Cutting pentaphene into fragments: lower bounds in the Hubbard model

The molecule is C₂₂H₁₄, with the SMILES c1ccc2cc3c(ccc4cc5ccccc5cc43)cc2c1. Its 22 carbons, numbered in that order, have one π orbital each, and the 26 bonds are 1–2–…–19, 20–21–22, 1–22, 4–21, 6–19, 7–20, 10–19 and 12–17. The Hamiltonian is H = −t Σ hᵢⱼ + U Σ nᵢ↑nᵢ↓, where hᵢⱼ = Σσ (c†ᵢσ cⱼσ + h.c.) hops along a bond. Here t = 1 and U = 6, so energies are in units of t.

We bound E₀, the lowest energy of this finite lattice model with 22 π electrons, using interacting pieces of at most six atoms.

Bounds are rounded outwards (lower ones down, upper ones up). Gaps and percentages come from the printed numbers.

From above, the best determinant found, which breaks spin symmetry with |n↑ − n↓| up to 0.89, gives −8.337 and a matrix-product state of bond dimension 300 gives E₀ ≤ −10.537, with a hopping energy of −19.6. For a lower bound, put xᵢ = nᵢ − 1 and qᵢ = xᵢ²/2. Since Σxᵢ = 0, the on-site terms equal 6Σqᵢ. If H is cut into pieces, E₀ is at least the sum of their lowest eigenvalues, each taken over all electron numbers N and spins S (Anderson's bound).

Start with the hexagons. Each term is shared equally among those of the five pieces that contain it. Like pieces share a row.

piece | how many | N, S | energy ≥
−(h₁₂ + h₁,₂₂ + h₂₃ + h₃₄ + h₂₁,₂₂) − (1/2)h₄,₂₁ + 6(q₁ + q₂ + q₃ + q₂₂) + 3(q₄ + q₂₁) | 2 | 6, 0 | −2.7269
−(h₄₅ + h₅₆ + h₇,₂₀ + h₂₀,₂₁) − (1/2)(h₄,₂₁ + h₆₇) + 3(q₄ + q₆ + q₇ + q₂₁) + 6(q₅ + q₂₀) | 2 | 6, 0 | −2.7331
−(1/2)(h₆₇ + h₁₀,₁₉) − (h₆,₁₉ + h₇₈ + h₈₉ + h₉,₁₀) + 3(q₆ + q₇ + q₁₀ + q₁₉) + 6(q₈ + q₉) | 1 | 6, 0 | −2.9496

So E₀ ≥ −2×2.7269 − 2×2.7331 − 2.9496 = −13.8696. The pieces' ground states disagree: ⟨h₆₇⟩ is 0.45 in {6, 7, 8, 9, 10, 19} but 0.77 in {4, 5, 6, 7, 20, 21} (the symmetry-averaged trial state has 0.70), and ⟨q₆⟩ is 0.086 in {4, 5, 6, 7, 20, 21} but 0.112 in {6, 7, 8, 9, 10, 19} (the trial state has 0.079). Moving a little of a term to the piece where it contributes the higher energy raises the sum.

The next table tunes the shares, then adds a free-electron piece that spans the whole graph (its minimum is −Σ|one-electron levels|), and then lets overlapping pieces trade terms Sᵢ·Sⱼ, xᵢxⱼ and longer hops that cancel in the sum.

pieces | how many | atoms in each | equal | tuned | free piece | trades | gap/hopping energy | seconds
bonds | 26 | 2 | −28.70 | −28.59 | −23.55 | −23.55 | 66% | 3.6
stars (an atom and its neighbours) | 22 | 3–4 | −16.43 | −13.43 | −13.43 | −13.36 | 14% | 5.8
connected triples | 38 | 3 | −18.27 | −15.93 | −15.93 | −15.90 | 27% | 9.6
hexagons | 5 | 6 | −13.87 | −13.76 | −13.76 | −13.72 | 16% | 8.7
connected sets of four | 63 | 4 | −17.70 | −13.04 | −13.04 | −12.58 | 10% | 54
bonds with all their neighbours | 26 | 4–6 | −15.70 | −12.42 | −12.42 | −12.06 | 7.8% | 54

For the bonds with all their neighbours, the three steps remove 64%, 0% and 7% of the equal shares' gap. The stars end above the hexagons, although the latter have up to six atoms.

Here is a whole certificate on the bonds with all their neighbours, with the shares from the column “tuned” rounded. Three pieces are left with no terms. Copies are images under the twofold symmetry of H. A piece's slack is its mean in the symmetry-averaged trial state less its bound.

piece | copies | N, S | energy ≥ | slack
−0.3h₁₂ − 0.45h₂₃ − 0.15h₃₄ + 0.4q₁ + 2.85q₂ + 2.3q₃ − 0.1q₄ | 2 | 3, 1/2 or 5, 1/2 | −0.444 | 0.057
−0.45h₁₂ − 0.25(h₁,₂₂ + h₂₃) + 2.6q₁ + 2.45q₂ + 0.1q₃ + 0.35q₂₂ | 2 | 4, 0 | −0.486 | 0.054
−0.25h₁₂ − 0.5h₁,₂₂ − 0.15h₂₁,₂₂ + 2.75q₁ + 0.4q₂ − 0.1q₂₁ + 2.35q₂₂ | 2 | 3, 1/2 or 5, 1/2 | −0.470 | 0.072
−0.25h₁,₂₂ − 0.2h₄,₂₁ − 0.3h₂₀,₂₁ − 0.5h₂₁,₂₂ + 0.25q₁ − 0.05q₄ + 0.5q₂₀ + 2.6q₂₁ + 2.85q₂₂ | 2 | 4, 0 or 6, 0 | −0.602 | 0.097
−0.3h₂₃ − 0.6h₃₄ − 0.35h₄₅ − 0.25h₄,₂₁ + 0.3q₂ + 3.25q₃ + 3.2q₄ + 0.6q₅ − 0.05q₂₁ | 2 | 5, 1/2 | −0.718 | 0.110
−0.25(h₃₄ + h₄,₂₁) − 0.5h₄₅ − 0.2h₅₆ + 0.35q₃ + 2.75q₄ + 2.7q₅ + 0.05q₆ + 0.1q₂₁ | 2 | 5, 1/2 | −0.557 | 0.097
−0.15h₄₅ − 0.4h₅₆ − 0.2(h₆₇ + h₆,₁₉) + 0.05q₄ + 2.1q₅ + 2.25q₆ + 0.1(q₇ + q₁₉) | 2 | 5, 1/2 | −0.447 | 0.083
−0.3h₄,₂₁ − 0.25h₇,₂₀ − 0.65h₂₀,₂₁ − 0.35h₂₁,₂₂ + 0.15q₄ + 3.5q₂₀ + 3.45q₂₁ + 0.45q₂₂ | 2 | 5, 1/2 | −0.730 | 0.127
−0.05(h₅₆ + h₆,₁₉ + h₇₈ + h₇,₂₀) − 0.1h₆₇ + 0.1(q₅ + q₂₀) + 0.55q₆ + 0.5q₇ + 0.05q₈ | 2 | 6, 0 | −0.140 | 0.028
−0.35(h₅₆ + h₁₈,₁₉) − 0.25(h₆₇ + h₁₀,₁₉) − 0.5h₆,₁₉ + 0.5(q₅ + q₁₈) + 3.1(q₆ + q₁₉) | 1 | 6, 0 | −0.807 | 0.148
−0.35h₆₇ − 0.85h₇₈ − 0.55h₇,₂₀ − 0.5h₈₉ − 0.1q₆ + 4.55q₇ + 5.2q₈ + 0.65q₉ + q₂₀ | 2 | 4, 0 or 6, 0 | −1.090 | 0.176
−0.1(h₆₇ + h₇₈) − 0.15h₇,₂₀ − 0.05h₂₀,₂₁ + 0.05q₆ + 0.85q₇ + 0.1q₈ + 0.9q₂₀ | 2 | 5, 1/2 | −0.193 | 0.037

So E₀ ≥ −2×0.444 − 2×0.486 − 2×0.470 − 2×0.602 − 2×0.718 − 2×0.557 − 2×0.447 − 2×0.730 − 2×0.140 − 0.807 − 2×1.090 − 2×0.193 = −12.561. The slacks of all copies add up to 2.024, which is this certificate's gap, and 17% of that lies in the piece on {6, 7, 8, 9, 20} and its image. The best entry in the table of all the cuts gives −12.06 ≤ E₀ ≤ −10.537.